A lower bound worked in full for SeBr₂ with Se–Br at 3.4 Å, (4e, 4o)

The model geometry is C2v, with these bond lengths in Å: each Se–Br 2.32. Angle: Br1–Se–Br2 103°. From there Se–Br1 and Se–Br2 are set to 3.4 Å, the pieces moving rigidly. H is the Coulomb Hamiltonian of 4 electrons in the 4 natural orbitals of a ¹A₁ CASSCF/def2-SVP solution, with 50 inner orbitals (21 a₁, 6 a₂, 8 b₁, 15 b₂) kept full.

Orbitals (C2v labels; main atomic weights; outer means beyond the valence shells):
1 (b₁): Se 4pπ
2 (b₂): σ(Se–Br); Br 4p 51%, Se 4p 49%
3 (b₂): σ*(Se–Br); Se 4p 50%, Br 4p 50%
4 (a₁): outer Se d

With E_pq = Σ_σ a†_pσ a_qσ, and leaving out the constant energy of the nuclei and inner orbitals, H = Σ h_pq E_pq + ½ Σ (pq|rs)(E_pq E_rs − δ_qr E_ps). The integrals below, rounded to whole millihartrees (mEh), define this finite model, whose lower bounds say nothing about the continuum. Those not related to them by permutation symmetry are zero.
h₁₁ = −1388, h₂₂ = −1189, h₃₃ = −1123, h₄₄ = −729, h₂₃ = 247
(11|11) = 436, (22|22) = 262, (33|33) = 275, (44|44) = 445, (11|22) = 268, (11|33) = 282, (11|44) = 430, (22|33) = 266, (22|44) = 271, (33|44) = 286
(12|12) = 12, (13|13) = 14, (14|14) = 92, (23|23) = 96, (24|24) = 15, (34|34) = 16
(11|23) = −114, (12|13) = −13, (22|23) = −36, (23|33) = −45, (23|44) = −118, (24|34) = −14

Enclose its lowest singlet energy E by a trial state and a certificate short enough to check.

Energy bounds are rounded outwards (lower ones down, upper ones up), and floors on eigenvalues and the certificate's constant are rounded down. Gaps come from the printed energies.

The determinant Φ with occupations |2200⟩ has E₀ = 2h₁₁ + 2h₂₂ + (11|11) + (22|22) + 4(11|22) − 2(12|12) = −3408. These orthogonal functions have its spin:
E₃₂²Φ/2, with coupling to Φ (23|23) = 96, lies −2h₂₂ + 2h₃₃ − (22|22) + (33|33) − 4(11|22) + 4(11|33) + 2(12|12) − 2(13|13) = 197 above it
E₄₁²Φ/2, with coupling to Φ (14|14) = 92, lies −2h₁₁ + 2h₄₄ − (11|11) + (44|44) − 4(11|22) + 4(22|44) + 2(12|12) − 2(24|24) = 1333 above it
E₃₁²E₄₂²Φ/4, with coupling to Φ 0
On Φ and these, H − E₀ has the lower triangle [0; 96, 197; 92, 0, 1333; 0, 92, 96, 1536]. The coefficients 1, −0.41, −0.07, 0.03 give E ≤ −3408 − 53.2366/1.1739 ≤ −3453.35. Full CI, which is numerically exact, gives E ≤ −3453.655, so the correlation energy E₀ − E is 45.655 mEh.

On 4 electrons, H is a sum over pairs of K = (h + h′)/3 + v, where h and h′ act on the pair's two electrons and v is their repulsion. A singlet has on average 3 singlet and 3 triplet pairs. Each costs at least K's lowest eigenvalue for its spin (the D condition). The normalized pair 11 has 2×(−1388)/3 + 436 = −489.3, and 12 has (−1388 − 1189)/3 + 268 ± 12. Here are K's blocks, as rounded lower triangles, each with a floor on its eigenvalues that was proved by exact elimination.
Singlet 11, 22, 23, 33, 44: [−489.3; 12.0, −530.7; −18.4, 65.5, −408.7; 14.0, 96.0, 52.8, −473.7; 92.0, 15.0, −19.8, 16.0, −41.0] ≥ −605.3
Singlet 12, 13: [−579.0; −44.7, −541.0] ≥ −608.6
Singlet 14: at least −183.7
Singlet 24, 34: [−353.3; −49.7, −315.3] ≥ −387.6
Triplet 12, 13: [−603.0; −18.7, −569.0] ≥ −611.3
Triplet 14: at least −367.7
Triplet 23: at least −600.7
Triplet 24, 34: [−383.3; −21.7, −347.3] ≥ −393.6
So E ≥ −3×608.6 − 3×611.3 = −3659.7, a gap of 451% of the correlation energy.

Holes give the Q condition. The full shell has the Fock elements F₁₁ = −1388 + 436 + 2×268 − 12 + 2×282 − 14 + 2×430 − 92 = 890, F₂₂ = −1189 + 262 + 2×268 − 12 + 2×266 − 96 + 2×271 − 15 = 560, F₃₃ = −1123 + 275 + 2×282 − 14 + 2×266 − 96 + 2×286 − 16 = 694, F₄₄ = −729 + 445 + 2×430 − 92 + 2×271 − 15 + 2×286 − 16 = 1567 and F₂₃ = −271, and the energy tr(h + F) = −718. Its 4 holes have −F for h and the same repulsion, and form 3 singlet and 3 triplet pairs.
Singlet 11, 22, 23, 33, 44: [−157.3; 12.0, −111.3; −18.4, 76.8, −56.0; 14.0, 96.0, 64.1, −187.7; 92.0, 15.0, −19.8, 16.0, −599.7] ≥ −619.4
Singlet 12, 13: [−203.3; −36.7, −232.0] ≥ −257.1
Singlet 14: −297.0
Singlet 24, 34: [−423.0; −41.7, −451.7] ≥ −481.5
Triplet 12, 13: [−227.3; −10.7, −260.0] ≥ −263.2
Triplet 14: −481.0
Triplet 23: −248.0
Triplet 24, 34: [−453.0; −13.7, −483.7] ≥ −489.0
So E ≥ −718 − 3×619.4 − 3×489.0 = −4043.2, a gap of 1291%.

Subtracting squares first does better. Let γ_pq = ⟨E_pq⟩ and Γ_pq,rs = Σ_στ ⟨a†_pσ a†_qτ a_sτ a_rσ⟩ = Γ_qp,sr = Γ_rs,pq in a real state, so that ⟨H⟩ = Σ h_pq γ_pq + ½ Σ (pr|qs) Γ_pq,rs. ‖B‖² is ⟨B†B⟩ summed over any spin components, P†_pq = a†_p↑a†_q↓ + a†_q↑a†_p↓ (one term if p = q), and σ_pq = a†_p σ a_q with Pauli's matrices.
s₁ = ‖P†₂₃ + 0.69P†₂₂ + 0.28P†₃₃‖² = 2.5545 − 1.4761γ₂₂ − 1.0784γ₃₃ − 1.94γ₂₃ + 0.23805Γ₂₂,₂₂ + Γ₂₃,₂₃ + Γ₂₃,₃₂ + 0.0392Γ₃₃,₃₃ + 1.38Γ₂₂,₂₃ + 0.1932Γ₂₂,₃₃ + 0.56Γ₂₃,₃₃
s₂ = ‖P†₁₁ − 0.14P†₂₃ + 0.07P†₄₄ + 0.06P†₃₃‖² = 1.0477 − γ₁₁ − 0.0196γ₂₂ − 0.0232γ₃₃ − 0.0049γ₄₄ + 0.0168γ₂₃ + 0.5Γ₁₁,₁₁ + 0.0196Γ₂₃,₂₃ + 0.0196Γ₂₃,₃₂ + 0.0018Γ₃₃,₃₃ + 0.00245Γ₄₄,₄₄ − 0.28Γ₁₁,₂₃ + 0.06Γ₁₁,₃₃ + 0.07Γ₁₁,₄₄ − 0.0168Γ₂₃,₃₃ − 0.0196Γ₂₃,₄₄ + 0.0042Γ₃₃,₄₄
s₃ = ‖σ₂₃ + 0.52σ₁₁ − 0.41σ₃₂‖² = 0.8112γ₁₁ + 0.5043γ₂₂ + 3γ₃₃ − 0.8112Γ₁₁,₁₁ − 2.3362Γ₂₃,₂₃ − 1.1681Γ₂₃,₃₂ − 0.6136Γ₁₂,₁₃ − 1.2272Γ₁₂,₃₁ + 2.46Γ₂₂,₃₃
s₄ = ‖P†₁₁ + 0.69P†₂₂ + 0.34P†₃₃‖² = 1.5917 − γ₁₁ − 0.4761γ₂₂ − 0.1156γ₃₃ + 0.5Γ₁₁,₁₁ + 0.23805Γ₂₂,₂₂ + 0.0578Γ₃₃,₃₃ + 0.69Γ₁₁,₂₂ + 0.34Γ₁₁,₃₃ + 0.2346Γ₂₂,₃₃
s₅ = ‖σ₃₃ − 0.02σ₄₄‖² = 3γ₃₃ + 0.0012γ₄₄ − 3Γ₃₃,₃₃ + 0.04Γ₃₄,₃₄ + 0.08Γ₃₄,₄₃ − 0.0012Γ₄₄,₄₄
s₆ = ‖σ₄₄ + 0.02σ₃₃‖² = 0.0012γ₃₃ + 3γ₄₄ − 0.0012Γ₃₃,₃₃ − 0.04Γ₃₄,₃₄ − 0.08Γ₃₄,₄₃ − 3Γ₄₄,₄₄

In ⟨H⟩ − 78.5s₁ − 96s₂ − 21s₃ − 15s₄ − 3.8s₅ − 180.2s₆, these coefficients change:
constant: −2.5545×78.5 − 1.0477×96 − 1.5917×15 ≥ −324.99
γ₁₁: −1388 + 96 − 0.8112×21 + 15 ≈ −1294.04
γ₂₂: −1189 + 1.4761×78.5 + 0.0196×96 − 0.5043×21 + 0.4761×15 ≈ −1074.69
γ₃₃: −1123 + 1.0784×78.5 + 0.0232×96 − 3×21 + 0.1156×15 − 3×3.8 − 0.0012×180.2 ≈ −1109
γ₄₄: −729 + 0.0049×96 − 0.0012×3.8 − 3×180.2 ≈ −1269.13
γ₂₃: 494 + 1.94×78.5 − 0.0168×96 ≈ 644.68
Γ₁₁,₁₁: 218 − 0.5×96 + 0.8112×21 − 0.5×15 ≈ 179.54
Γ₂₂,₂₂: 131 − 0.23805×78.5 − 0.23805×15 ≈ 108.74
Γ₂₃,₂₃: 266 − 78.5 − 0.0196×96 + 2.3362×21 ≈ 234.68
Γ₂₃,₃₂: 96 − 78.5 − 0.0196×96 + 1.1681×21 ≈ 40.15
Γ₃₃,₃₃: 137.5 − 0.0392×78.5 − 0.0018×96 − 0.0578×15 + 3×3.8 + 0.0012×180.2 ≈ 145
Γ₃₄,₃₄: 286 − 0.04×3.8 + 0.04×180.2 ≈ 293.06
Γ₃₄,₄₃: 16 − 0.08×3.8 + 0.08×180.2 ≈ 30.11
Γ₄₄,₄₄: 222.5 − 0.00245×96 + 0.0012×3.8 + 3×180.2 ≈ 762.87
Γ₁₁,₂₂: 12 − 0.69×15 = 1.65
Γ₁₁,₂₃: −26 + 0.28×96 = 0.88
Γ₁₁,₃₃: 14 − 0.06×96 − 0.34×15 = 3.14
Γ₁₁,₄₄: 92 − 0.07×96 = 85.28
Γ₁₂,₁₃: −228 + 0.6136×21 ≈ −215.11
Γ₁₂,₃₁: −26 + 1.2272×21 ≈ −0.23
Γ₂₂,₂₃: −72 − 1.38×78.5 = −180.33
Γ₂₂,₃₃: 96 − 0.1932×78.5 − 2.46×21 − 0.2346×15 ≈ 25.65
Γ₂₃,₃₃: −90 − 0.56×78.5 + 0.0168×96 ≈ −132.35
Γ₂₃,₄₄: −28 + 0.0196×96 ≈ −26.12
Γ₃₃,₄₄: 16 − 0.0042×96 ≈ 15.6
Sharing each, unrounded, among its equal moments gives new integrals, and a new K.
Singlet 11, 22, 23, 33, 44: [−503.62; 1.65, −498.98; 0.62, 24.44, −453.07; 3.14, 25.65, 58.37, −449.34; 85.28, 15.00, −18.47, 15.60, 679.65] ≥ −510.13
Singlet 12, 13: [−509.58; −0.23, −505.01] ≥ −509.60
Singlet 14: at least −332.39
Singlet 24, 34: [−495.28; −24.55, −469.54] ≥ −510.14
Triplet 12, 13: [−533.58; 0.00, −533.01] ≥ −533.58
Triplet 14: at least −516.39
Triplet 23: at least −533.37
Triplet 24, 34: [−525.28; 3.45, −529.77] ≥ −531.65
So E ≥ −324.99 − 3×510.14 − 3×533.58 = −3456.15, a gap of 5.5%, and with the short trial state −3456.15 ≤ E ≤ −3453.35.

What each square buys, with the weights optimized afresh each time:
square | E ≥ with those up to it | E ≥ with all but it
s₁ | −3549.8 | −3609.8
s₂ | −3543.4 | −3502.5
s₃ | −3481.3 | −3503.2
s₄ | −3474.8 | −3472.5
s₅ | −3468.8 | −3472.8
s₆ | −3455.3 | −3468.8

A semidefinite program over all squares of aa, a†a† and a†a (DQG) certifies −3453.744 (a gap of 0.19%, in 0.02 s). Adding T1 and T2′, the sums of two squares of cubic operators whose three-electron terms cancel, gives −3453.656 (within 0.002 mEh).